The zero-point energy of springs on an infinite chain with third-neighbour bonds

Each site has a position x and a momentum p = −i∂/∂x. H is the sum of h over all shifts of the site numbers. Enclose the ground-state energy per site, e₀, for
  (a) 2h = p₁² + 4x₁² + 2(x₁ − x₂)² + 3(x₁ − x₄)²
  (b) 2h = p₁² + 4x₁² + 3(x₁ − x₂)² + 3(x₁ − x₄)²
  (c) 2h = p₁² + 3x₁² + (x₁ − x₂)² + 4(x₁ − x₄)²

Bounds are rounded outwards (lower ones down, upper ones up), and the rounded matrix W has its diagonal lowered where the proof needs it. Percentages come from the rounded numbers as printed.

(a) The potential is xᵀKx/2, with K = {K₁₁ = 14, K₁₂ = −2, K₁₄ = −3}, symmetric and periodic, with traces taken per cell. Dropping the springs gives e₀ ≥ 1, and a product of Gaussians gives e₀ ≤ ½Σ√Kᵢᵢ = √14/2 ≤ 1.8709. The exact answer is ½ tr √K, so let W be a rounded, symmetric √K. With A = ∇ + Wx and R = K − W², 2H = A†·A + ΣWᵢᵢ + xᵀRx. If R is diagonally dominant then R ⪰ 0, and ½ tr W is a lower bound. The energy of the state exp(−xᵀWx/2) exceeds that by ¼ tr(RW⁻¹), which is at most (tr R)/(4w) if W ⪰ w > 0.

Take W = {W₁₁ = 3.3, W₁₂ = −0.3, W₁₄ = −0.4}.
Then R = {R₁₁ = 2.61, R₁₂ = −0.02, R₁₃ = −0.33, R₁₄ = −0.36, R₁₅ = −0.24, R₁₇ = −0.16}, whose diagonal dominates by 0.39. So e₀ ≥ 1.65. Gershgorin's discs give w = 1.9, and e₀ ≤ 1.65 + 2.61/(4·1.9) = 303/152 ≤ 1.9935, which does not improve on the earlier upper bound.

Take W = {W₁₁ = 3.52, W₁₂ = −0.28, W₁₃ = −0.04, W₁₄ = −0.42, W₁₅ = −0.04, W₁₆ = −0.02, W₁₇ = −0.02}.
Then R = {R₁₁ = 1.092, R₁₂ = −0.1208, R₁₃ = −0.0536, R₁₄ = −0.1064, R₁₅ = 0.032, R₁₆ = 0.0736, R₁₇ = −0.05, R₁₈ = −0.0464, R₁₉ = −0.02, R₁,₁₀ = −0.0184, R₁,₁₁ = −0.002, R₁,₁₂ = −0.0008, R₁,₁₃ = −0.0004}, whose diagonal dominates by 0.0432. So e₀ ≥ 1.76. Gershgorin's discs give w = 1.88, and e₀ ≤ 1.76 + 1.092/(4·1.88) ≤ 1.9053, which does not improve on the earlier upper bound.

Hence 1.76 ≤ e₀ ≤ 1.8709, a gap of 13% of the upper bound on what the springs add (1.8709 − 1 = 0.8709). Numerically (uncertified) e₀ ≈ 1.8357, so the lower bound has 68% of the slack.

(b) Now K = {K₁₁ = 16, K₁₂ = −3, K₁₄ = −3}. Without springs, e₀ ≥ 1, and a product of Gaussians gives e₀ ≤ ½Σ√Kᵢᵢ = 2.

Keeping only the diagonal and the bonds, take W = {W₁₁ = 3.6, W₁₂ = −0.4, W₁₄ = −0.4}.
Then R = {R₁₁ = 2.4, R₁₂ = −0.12, R₁₃ = −0.48, R₁₄ = −0.12, R₁₅ = −0.32, R₁₇ = −0.16}, whose diagonal dominates by 0. So e₀ ≥ 1.8. Gershgorin's discs give w = 2, and e₀ ≤ 1.8 + 2.4/(4·2) = 2.1, which does not improve on the earlier upper bound.

Take W = {W₁₁ = 3.82, W₁₂ = −0.4, W₁₃ = −0.06, W₁₄ = −0.4, W₁₅ = −0.04, W₁₆ = −0.02, W₁₇ = −0.02}.
Then R = {R₁₁ = 0.7556, R₁₂ = −0.0744, R₁₃ = −0.044, R₁₄ = −0.0424, R₁₅ = −0.0364, R₁₆ = 0.0568, R₁₇ = −0.028, R₁₈ = −0.0504, R₁₉ = −0.02, R₁,₁₀ = −0.0176, R₁,₁₁ = −0.002, R₁,₁₂ = −0.0008, R₁,₁₃ = −0.0004}, whose diagonal dominates by 0.0092. So e₀ ≥ 1.91. Gershgorin's discs give w = 1.94, and e₀ ≤ 1.91 + 0.7556/(4·1.94) ≤ 2.0074, which does not improve on the earlier upper bound.

Hence 1.91 ≤ e₀ ≤ 2, a gap of 9.0% of the upper bound on what the springs add (2 − 1 = 1). Numerically e₀ ≈ 1.9590, so the lower bound has 54% of the slack.

(c) Now K = {K₁₁ = 13, K₁₂ = −1, K₁₄ = −4}. Without springs, e₀ ≥ √3/2 ≥ 0.8660, and a product of Gaussians gives e₀ ≤ ½Σ√Kᵢᵢ = √13/2 ≤ 1.8028.

Keeping only the diagonal and the bonds, take W = {W₁₁ = 3, W₁₂ = −0.2, W₁₄ = −0.6}.
Then R = {R₁₁ = 3.2, R₁₂ = 0.2, R₁₃ = −0.28, R₁₄ = −0.4, R₁₅ = −0.24, R₁₇ = −0.36}, whose diagonal dominates by 0.24. So e₀ ≥ 1.5. Gershgorin's discs give w = 1.4, and e₀ ≤ 1.5 + 3.2/(4·1.4) = 29/14 ≤ 2.0715, which does not improve on the earlier upper bound.

Take W = {W₁₁ = 3.3, W₁₂ = −0.16, W₁₃ = −0.04, W₁₄ = −0.58, W₁₅ = −0.02, W₁₇ = −0.06}.
Then R = {R₁₁ = 1.3748, R₁₂ = −0.0264, R₁₃ = 0.0488, R₁₄ = −0.2608, R₁₅ = −0.06, R₁₆ = −0.072, R₁₇ = 0.058, R₁₈ = −0.0424, R₁₉ = −0.0052, R₁,₁₀ = −0.0696, R₁,₁₁ = −0.0024, R₁,₁₃ = −0.0036}, whose diagonal dominates by 0.0764. So e₀ ≥ 1.65. Gershgorin's discs give w = 1.58, and e₀ ≤ 1.65 + 1.3748/(4·1.58) ≤ 1.8676, which does not improve on the earlier upper bound.

Hence 1.65 ≤ e₀ ≤ 1.8028, a gap of 16% of the upper bound on what the springs add (1.8028 − 0.866 = 0.9368). Numerically e₀ ≈ 1.7510, so the lower bound has 66% of the slack.